Rydberg blockade on a cuboctahedron, at detuning Δ = 0.5

Among 12 atoms, the blockaded pairs are the path 1–2–…–12, 1–3, 1–6, 1–7, 2–8, 2–9, 3–5, 4–9, 4–10, 5–11, 6–11, 7–12, 8–12, 10–12. No such pair may be doubly excited. In units of half the Rabi frequency, H = −Σ σˣᵢ − Δk on the allowed configurations, where k counts excited atoms and Δ = 0.5. Bound the lowest energy E₀.

Bounds, including those on Hψ/ψ, ⟨k⟩ and the cliques' levels, are rounded outwards (lower ones down, upper ones up). Widths come from the printed bounds.

Keeping the blockade only inside the cliques {1,6,7}, {2,8,9}, {3,4,5}, {10,11,12} enlarges the space, which can only lower the energy. Each clique is then a superatom whose drive grows as √size, with lowest level −(0.5 + √(0.25 + 4×3))/2 = −2, so E₀ ≥ −4×2 = −8.

Off-diagonal elements are ≤ 0, so E₀ ≥ min Hψ/ψ for any ψ > 0 (Barta). The N(k) configurations with k excitations leave at most F(k) atoms free to be excited. Take ψ = 0.67ᵏ. Then Hψ/ψ (last column) is lowest for an excited set that leaves the most free:
k | N | such a set | its free atoms | F | −k/0.67 − 0.5k − 0.67F ≥
0 | 1 | {} | {1…12} | 12 | −8.04
1 | 12 | {1} | {4,5,8…12} | 7 | −6.69
2 | 42 | {1,5} | {8,9,10,12} | 4 | −6.67
3 | 44 | {1,4,8} | {11} | 1 | −6.65
4 | 9 | {1,4,8,11} | {} | 0 | −7.98
So this ψ gives E₀ ≥ −8.04. From above, ψ = 0.6ᵏ weights the rows by N×0.36ᵏ ≈ 1, 4.32, 5.44, 2.05, 0.151. The unrounded weights give ⟨k⟩ ≥ 1.694, so E₀ ≤ −(0.5 + 2/0.6)⟨k⟩ ≤ −6.49.

Now let ψ be any function of k. Barta gives E₀ ≥ −6.79 if every ratio r(k) = ψ(k+1)/ψ(k) has F(k)r(k) ≤ 6.79 − 0.5k − k/r(k−1). Rounding each down:
  r(0) = 6.79/12 → 0.5658
  r(1) = (6.79 − 0.5 − 1/0.5658)/7 → 0.646
  r(2) = (6.79 − 1 − 2/0.646)/4 → 0.6735
  r(3) = (6.79 − 1.5 − 3/0.6735)/1 → 0.8356
and finally 6.79 − 2 − 4/0.8356 ≈ 0.0030 ≥ 0. This is a tridiagonal eigenproblem with squared off-diagonals (k+1)F(k) = 12, 14, 12, 4. Rayleigh's upper bound replaces F(k) by its mean (k+1)N(k+1)/N(k), giving 12, 2²×42/12 ≈ 14.0, 3²×44/42 ≈ 9.43, 4²×9/44 ≈ 3.27.

Barta's and Rayleigh's bounds, each optimized separately, with parameters counted after symmetry and widths relative to the 4.5505 that driving provably gains below −2:
  ψ(k), from the two tridiagonal eigenvalues (4 parameters): [−6.7897, −6.5293], 5.7%
  × a factor per free atom (5 parameters): [−6.5763, −6.5492], 0.60%
  × second-neighbour pair factors (6 parameters): [−6.5685, −6.5497], 0.41%
  eigenvector (all 108 configurations): [−6.5506, −6.5505]

Eigenvectors also give E₀ ≥ −6.1187 at Δ = 0.25 and −7.0229 at 0.75. By concavity in Δ, the ground state's ⟨k⟩ lies between 4(6.5505 − 6.1187) = 1.7272 and 4(7.0229 − 6.5505) = 1.8896.